Testing a 2-RDM bound against second-order perturbation theory: 6 electrons in 5 orbitals of the molecule O=C=CO

The molecule C₂H₂O₂ (SMILES O=C=CO, with its heavy atoms numbered from the left). It lies in the xy plane. Bond lengths in Å: O1–C2 1.17; C2–C3 1.30. We keep 6 electrons in 5 localized RHF/6-31G orbitals, and freeze the other 24. Filled in the mean field: 1 = sp(O1), 2 = π(O1–C2), 3 = πz(C2–C3). Empty: 4 = π*(O1–C2), 5 = πz*(C2–C3).

H = Σ h_pq E_pq + ½ Σ (pq|rs)(E_pq E_rs − δ_qr E_ps), where E_pq = a_p†a_q + b_p†b_q, and a and b annihilate up and down electrons. Our bounds are for this finite model, defined by these rounded integrals, with h_pq = h_qp, (pq|rs) = (qp|rs) = (rs|pq) and all others zero. All energies are in millihartree.
h11 = −3371, h22 = −2938, h33 = −2053, h44 = −2388, h55 = −1925, h14 = 1, h24 = −313, h35 = −291
(11|11) = 886, (11|22) = 599, (11|33) = 242, (11|44) = 488, (11|55) = 333, (22|22) = 592, (22|33) = 314, (22|44) = 533, (22|55) = 381, (33|33) = 480, (33|44) = 390, (33|55) = 464, (44|44) = 573, (44|55) = 443, (55|55) = 487
(12|12) = 70, (13|13) = 1, (14|14) = 50, (15|15) = 20, (23|23) = 5, (24|24) = 160, (25|25) = 8, (34|34) = 11, (35|35) = 130, (45|45) = 16
(11|14) = −1, (11|24) = 206, (11|35) = 68, (22|24) = 101, (22|35) = 88, (33|24) = −75, (33|35) = −13, (44|24) = −9, (44|35) = 99, (55|24) = −49, (55|35) = 21
(12|14) = 56, (13|15) = 4, (23|25) = 5, (23|34) = −7, (23|45) = −7, (24|35) = −17, (25|34) = −6, (25|45) = −5, (34|45) = 11

To see why a bound on the energy E of the lowest singlet is loose, we weaken the correlation. Let F = Σ ε_p n_p, where ε is the diagonal of the Fock matrix, and replace H by F + λ(H − F). Does the bound get the energy right to second order in λ, and which conditions make it do so? The variational 2-RDM (two-electron reduced density matrix) lower bound, or bootstrap, is a semidefinite program. Its unknowns are the one- and two-body moments (expectation values), and it minimizes ⟨H⟩ under conditions that the true state meets. The moments that it finds, the minimizer, need not be those of any state. They can be taken real, and averaged over spin rotations and the changes of orbitals' signs that leave H unchanged. We start with the sum rules ⟨N⟩ = 6, ⟨E_pq N⟩ = 6⟨E_pq⟩ and ⟨S²⟩ = 0, and with ⟨O†O⟩ ≥ 0 for every O that removes two electrons (the P condition), adds two (Q) or moves one (G). At each step we try further conditions, shortlist them by their results, and from that list keep the cheapest that gains at least nine tenths as much as the best, as λ → 0 when we aim at weak coupling and otherwise at λ = 1.

For orbital 1, say, α1 = a1†a1, β1 = b1†b1, α1′ = 1 − α1, n1 = E11, m1 = 2 − n1, S1 is its spin, and z1, s1 and d1 project on zero, single and double occupation. A configuration lists the number of electrons in each orbital. The upper bound comes from a trial state, here the lowest singlet eigenvector, at −10346.398. Its main configurations, with their weights rounded down, are 22200 94.7%, 20220 2.6%, 22002 2.1%, 21210 0.21%, 21111 0.08%, 20022 0.06%. Numbers are computed in floating point unless they are called proved. Proved bounds are rounded outwards. Unproved energies and gains can be off by 1 in their last digit, as we round them so that they add up. Working uses the printed numbers, an expectation value given without working uses the unrounded moments, and a 0 may be a small number rounded.

The ε_p = h_pp + Σ_i [2(pp|ii) − (pi|pi)], summed over filled i, are −874, −595, −467, 213 and 273. The mean-field determinant has ⟨H⟩ = −10298.
Second-order perturbation theory lowers the energy by λ² times the sum over excitations of a squared matrix element divided by the rise in F. That is 160²/1616 ≈ 15.84 for 22→44, 130²/1480 ≈ 11.42 for 33→55, 50²/2174 ≈ 1.15 for 11→44, 4(17² − (−17)·(−6) + 6²)/1548 ≈ 0.58 for 23→45, 20²/2294 ≈ 0.17 for 11→55, 11²/1360 ≈ 0.09 for 33→44 and 0.04 for the rest, which add up to 29.29.

At λ = 1, ½ and ¼, the lowest singlet's energy less the determinant's, divided by λ², is −48.398, −36.344 and −32.408. The gaps that P, Q and G leave, divided by λ², are 1.320, 0.800 and 0.646. Their limit as λ → 0 comes from another semidefinite program, for the first- and second-order changes in the moments, and is 0.545. It isn't zero, so P, Q and G get even the second-order energy wrong.

Step 1. We aim at weak coupling, and look at λ = ¼, with the lowest eigenvector there as the trial state. We show a few of the moments, rounded, in units of 10⁻⁶. We mostly pick ones that differ a lot from the trial state's, or that a test below depends on.
moment | meaning | trial state | minimizer
m2m3 | holes in π(O1–C2) times holes in πz(C2–C3) | 28 | 250
m2n5 | holes in π(O1–C2) times electrons in πz*(C2–C3) | 33 | 250
m3n4 | holes in πz(C2–C3) times electrons in π*(O1–C2) | 46 | 365
n4n5 | electrons in π*(O1–C2) times electrons in πz*(C2–C3) | 28 | 365
E53² | a pair from πz(C2–C3) to πz*(C2–C3) | −49048 | −49657
E23E54 | electrons from πz(C2–C3) to π(O1–C2) and from π*(O1–C2) to πz*(C2–C3) | 431 | 846
E52E43 | electrons from π(O1–C2) to πz*(C2–C3) and from πz(C2–C3) to π*(O1–C2) | −961 | 7178
Against the trial state, the minimizer changes the terms of H that move no electrons by +0.041. Among the others, it saves most on moving two electrons from π(O1–C2) and πz(C2–C3) to π*(O1–C2) and πz*(C2–C3) (−0.022), then a pair from πz(C2–C3) to πz*(C2–C3) (−0.020), then a pair from π(O1–C2) to π*(O1–C2) (−0.017).
With K = n4 + n5 electrons excited, ⟨K(K − 1)⟩/⟨K⟩ would be 1 for double excitations alone. It is 1.00 in the trial state and 1.25 in the minimizer, whose excitations come in larger bunches.

To leading order, a double excitation's probability is the square of its amplitude, the moment that moves two electrons from given filled to given empty spin orbitals. So the sum of those squares, divided by half the number of excited electrons, should be at most 1 to that order. It is 0.998 in the trial state and 1.040 in the minimizer, which gets more amplitude than it pays for in excited electrons.

To find the numbered tests, we scan thousands of simple inequalities at the minimizer, and pick a few that it breaks, favouring short ones with a large estimated gain.

Erdahl's T2 condition is ⟨O†O + OO†⟩ ≥ 0 for any sum O of products of a creator followed by two annihilators. The three-body terms cancel.
(1) This tests the amplitude for moving two electrons from πz(C2–C3) and π*(O1–C2) to π(O1–C2) and πz*(C2–C3) with the T2 operators u = b4†a2a4, v = b4†a3a5 and w = b5†a3a4, writing (u,v) for ⟨u†v + vu†⟩.
(u,u) = ⟨α2α4β4′ + α2′α4′β4⟩ = ⟨½ n4 − d4 + ⅔ S2·S4⟩ = ½(1640) − 815 + ⅔(−7) ≈ 0.3
(v,v) = ⟨α3β4′α5 + α3′β4α5′⟩ = ⟨½ n5 + ¼ m3n4 − ¼ m3n5 − ¼ n4n5 + ⅓ S3·S4 + ⅓ S3·S5 + ⅓ S4·S5⟩ = ½(1276) + ¼(365) − ¼(2540) − ¼(365) + ⅓(3) + ⅓(−2) + ⅓(−3) ≈ 2.3
(w,w) = ⟨α3α4β5′ + α3′α4′β5⟩ = ⟨½ n4 − ¼ m3n4 + ¼ m3n5 − ¼ n4n5 + ⅓ S3·S4 + ⅓ S3·S5 + ⅓ S4·S5⟩ = ½(1640) − ¼(365) + ¼(2540) − ¼(365) + ⅓(3) + ⅓(−2) + ⅓(−3) ≈ 1272
(u,v) = ⟨a3†a5†a4a2⟩ = ⟨⅙ E32E54 − ⅙ E52E34⟩ = ⅙(4) − ⅙(4) = 0
(u,w) = ⟨−a2†b5†b4a3⟩ = ⟨−⅓ E23E54 − ⅙ E53E24⟩ = −⅓(846) − ⅙(−471) = −203.5
(v,w) = ⟨−a5†b5†b4a4⟩ = ⟨−½ E54²⟩ = −½(446) = −223
For O = 5u + 4v + w, (O,O) = 25(0.3) + 16(2.3) + 1272 + 40(0) + 10(−203.5) + 8(−223) ≈ −2503, which is impossible. The trial state gives 392.

T1 is like T2, but for products of three annihilators. T2′ extends T2 by letting each of its two squares add its own single annihilators, on any of the same orbitals, to O. Braces limit O to some orbitals. Three sets in braces give the orbitals for each of O's three factors. Doublet or quartet limits O to that spin. We can ask that a few orbitals have a positive reduced density matrix, with only the electron numbers and spins that the other orbitals can complete. Its higher moments are new unknowns, shared with any other condition on those orbitals.
A condition's cost is its number of Lagrange multipliers: one for an equation or inequality, and r(r + 1)/2 for each spin block with r rows, which makes 1000 for P, Q and G.
Several candidates are chosen in advance, with each factor on all the filled or all the empty orbitals. They include two blocks of T2′ that we already expect, together, to get the second order right. To search for good orbitals for another condition, we estimate the gains of many choices at the λ that we look at, solve with up to three of the most promising, and list the best at that λ. Other candidates may just take the orbitals of a numbered test. In all we solve with 17 conditions, and list 12.
condition | cost | gap/λ² at 1 | at ½ | at ¼ | as λ → 0
(1) with any coefficients | 6 | 0.879 | 0.209 | 0.052 | 0.045
T2 on {1,2,3}†{4,5}{4,5} | 84 | 1.320 | 0.800 | 0.646 | 0.545
T2 on {4,5}†{2,3}{4,5} | 172 | 0.677 | 0.108 | 0.036 | 0.016
density matrices of {2,3,5} and {3,4,5} | 182 | 0.547 | 0.172 | 0.077 | 0.053
T2′ on {1,2,3}†{4,5}{4,5} | 259 | 1.118 | 0.386 | 0.166 | 0.011
T2′ on {2,4,5}†{3}{3,4,5} | 297 | 0.502 | 0.160 | 0.104 | 0.085
quartet T2 on {2,3,4,5} | 300 | 0.193 | 0.044 | 0.007 | 0.000
T2 on {4,5}†{1,2,3}{4,5} | 378 | 0.677 | 0.108 | 0.036 | 0.016
T2′ on {4,5}†{1,2,3}{1,2,3} | 427 | 1.108 | 0.382 | 0.160 | 0.010
T2′ on {1,2,3}†{4,5}{4,5} plus T2′ on {4,5}†{1,2,3}{1,2,3} | 686 | 1.103 | 0.380 | 0.159 | 0.000
doublet T1 | 820 | 0.236 | 0.048 | 0.019 | 0.019
T2 on {1,2,3}†{1,2,3}{4,5} | 837 | 0.666 | 0.109 | 0.036 | 0.010
The cheapest that gets the second order right, to these digits, is quartet T2 on {2,3,4,5}. We keep (1) with any coefficients.

Step 2. We aim at weak coupling, and look at λ = ¼, with the lowest eigenvector there as the trial state. The unit is now 10⁻⁷.
moment | meaning | trial state | minimizer
d5 | πz*(C2–C3) doubly occupied | 6077 | 6105
m1m3 | holes in sp(O1) times holes in πz(C2–C3) | 1 | 1201
m1n5 | holes in sp(O1) times electrons in πz*(C2–C3) | 185 | 1431
S3·S5 | spin correlation of πz(C2–C3) and πz*(C2–C3) | −154 | −161
E51² | a pair from sp(O1) to πz*(C2–C3) | −42855 | −48954

The ratio of squared amplitudes to excited pairs is now 0.999.

(2) An odd number of electrons in πz(C2–C3) leaves a net spin. With Y = m3 − 1 and T = S3 + 2 S5, Y + 2Tz is odd, so its square is at least 1, and averaging over rotations gives 3Y² + 4T² ≥ 3.
⟨Y²⟩ = ⟨1 − m3 + 2 z3⟩ = 10000000 − 12392 + 2(6072) = 9999752
⟨T²⟩ = ⟨¾ s3 + 3 s5 + 4 S3·S5⟩ = ¾(248) + 3(205) + 4(−161) = 157
⟨3Y² + 4T² − 3⟩ = 3(9999752) + 4(157) − 30000000 = −116, which is impossible. The trial state gives 713. Mixing in 116/829 ≈ 14% of the trial state would repair it, so alone it can close at most that much of the gap.

(3) This tests the amplitude for moving two electrons from πz(C2–C3) and π*(O1–C2) to π(O1–C2) and πz*(C2–C3) with the T2 operators u = b5†a3a5, v = b5†a2a4 and w = b4†a2a5.
(u,u) = ⟨α3α5β5′ + α3′α5′β5⟩ = ⟨½ n5 − d5 + ⅔ S3·S5⟩ = −5, which is already impossible
(v,v) = ⟨α2α4β5′ + α2′α4′β5⟩ = ⟨½ n4 − ¼ m2n4 + ¼ m2n5 − ¼ n4n5 + ⅓ S2·S4 + ⅓ S2·S5 + ⅓ S4·S5⟩ = 127
(w,w) = ⟨α2β4′α5 + α2′β4α5′⟩ = ⟨½ n5 + ¼ m2n4 − ¼ m2n5 − ¼ n4n5 + ⅓ S2·S4 + ⅓ S2·S5 + ⅓ S4·S5⟩ = 13270
(u,v) = ⟨a3†a5†a4a2⟩ = ⟨⅙ E32E54 − ⅙ E52E34⟩ = 35
(u,w) = ⟨−a2†b5†b4a3⟩ = ⟨−⅓ E23E54 − ⅙ E53E24⟩ = −473
(v,w) = ⟨−a5†b5†b4a4⟩ = ⟨−½ E54²⟩ = −1190
For O = 20u + 3v + w, (O,O) = 400(−5) + 9(127) + 13270 + 120(35) + 40(−473) + 6(−1190) = −9447, which is impossible. The trial state gives 2717.

We solve with 12 conditions, and list 10.
condition | cost | gap/λ² at 1 | at ½ | at ¼ | as λ → 0
(2) alone | 1 | 0.879 | 0.209 | 0.052 | 0.038
quartet T1 | 55 | 0.879 | 0.209 | 0.052 | 0.045
T2 on {4,5}†{2,3}{4,5} | 172 | 0.677 | 0.108 | 0.036 | 0.016
T1 on {1,2,3}{1,2,3}{4,5} | 192 | 0.686 | 0.130 | 0.044 | 0.037
quartet T2 on {2,3,4,5} | 300 | 0.193 | 0.044 | 0.007 | 0.000
T2 on {4,5}†{1,2,3}{4,5} | 378 | 0.677 | 0.108 | 0.036 | 0.016
T2′ on {4,5}†{1,2,3}{1,2,3} | 427 | 0.878 | 0.209 | 0.043 | 0.005
quartet T2 on {1,3,5}†{1,3,4,5}{2,3,4,5} | 465 | 0.425 | 0.057 | 0.017 | 0.012
T2′ on {1,3,5}†{3,5}{1,3,5} | 510 | 0.838 | 0.189 | 0.044 | 0.037
T2′ on {1,2,3}†{4,5}{4,5} plus T2′ on {4,5}†{1,2,3}{1,2,3} | 686 | 0.878 | 0.209 | 0.043 | 0.000
The cheapest that gets the second order right, to these digits, is quartet T2 on {2,3,4,5}. We keep quartet T2 on {2,3,4,5}.

Step 3. We aim at full strength, and look at λ = 1. The unit is now 10⁻⁵.
moment | meaning | trial state | minimizer
m1m3 | holes in sp(O1) times holes in πz(C2–C3) | 6 | 200
m3n4 | holes in πz(C2–C3) times electrons in π*(O1–C2) | 408 | 1219
n4n5 | electrons in π*(O1–C2) times electrons in πz*(C2–C3) | 379 | 1217
E41² | a pair from sp(O1) to π*(O1–C2) | −4520 | −4779
E53² | a pair from πz(C2–C3) to πz*(C2–C3) | −29521 | −29752
Against the trial state, the minimizer changes the terms of H that move no electrons by +0.301. Among the others, it saves most on moving a pair from πz(C2–C3) to πz*(C2–C3) (−0.300), then a pair from sp(O1) to π*(O1–C2) (−0.129), then an electron from π(O1–C2) to π*(O1–C2) (−0.125).
⟨K(K − 1)⟩/⟨K⟩ is 1.19, against 1.03 in the trial state.

(4) This tests the amplitude for moving a pair from πz(C2–C3) to πz*(C2–C3) with the T2′ operators u = b1†a3b3, v = b1†a5b5 and w = α3′a1.
(u,u) = ⟨β1′α3β3 + β1α3′β3′⟩ = ⟨½ m1 + z3 − ½ m1m3⟩ = ½(140) + 2273 − ½(200) = 2243
(v,v) = ⟨β1′α5β5 + β1α5′β5′⟩ = ⟨1 − ½ m1 − n5 + d5 + ½ m1n5⟩ = 100000 − ½(140) − 4651 + 2279 + ½(234) = 97675
(w,w) = ⟨α1α3′ + α1′α3′⟩ = ⟨½ m3⟩ = ½(4634) = 2317
(u,v) = ⟨a5†b5†b3a3⟩ = ⟨½ E53²⟩ = ½(−29752) = −14876
(u,w) = ⟨−a3†b3†b1a1⟩ = ⟨−½ E31²⟩ = −½(353) = −176.5
(v,w) = 0
For O = 13u + 2v + w, (O,O) = 169(2243) + 4(97675) + 2317 + 52(−14876) + 26(−176.5) + 4(0) = −6057, which is impossible. The trial state gives 10019.

We solve with 9 conditions, and list 7.
condition | cost | gap/λ² at 1 | at ½ | at ¼ | as λ → 0
density matrix of {1,3,5} | 91 | 0.143 | 0.029 | 0.007 | 0.000
T1 on {1,2,3}{1,2,3}{4,5} | 192 | 0.191 | 0.043 | 0.007 | 0.000
T2′ on {1,2,3}†{4,5}{4,5} | 259 | 0.193 | 0.044 | 0.007 | 0.000
quartet T2 on {1,3,4,5} | 300 | 0.172 | 0.033 | 0.007 | 0.000
T2 on {1,3,5} | 423 | 0.167 | 0.034 | 0.007 | 0.000
T2′ on {1,3,5}†{3,5}{1,3,5} | 510 | 0.154 | 0.031 | 0.007 | 0.000
T2 on {1,2,3}†{1,2,3}{4,5} | 837 | 0.193 | 0.037 | 0.006 | 0.000
We keep the density matrix of {1,3,5}.

At λ = 1 the gap is now 0.143, and the error in the second-order energy has gone from 0.545 to 0.000. Leaving out each addition in turn would lose 0.000, 0.674 and 0.050 at λ = 1. For comparison, P, Q and G would leave 0.236 with all of T1 at a cost of 875, or 0.013 with all of T2′ at a cost of 10455.

For the conditions that we kept, the Lagrange multipliers write H as a constant plus terms with nonnegative expectation values (a sum-of-squares certificate, too long to print). Rounding them and the trial state, checking in exact arithmetic and rounding the result outwards proves −10346.542 ≤ E ≤ −10346.398.
Evaluating the certificate in the trial state shows where the remaining gap is, rounded so as to add up: 0.003 in P, 0.021 in Q, 0.053 in G, 0.052 in quartet T2 on {2,3,4,5} and 0.014 in the density matrix of {1,3,5}. The other condition has under 0.001.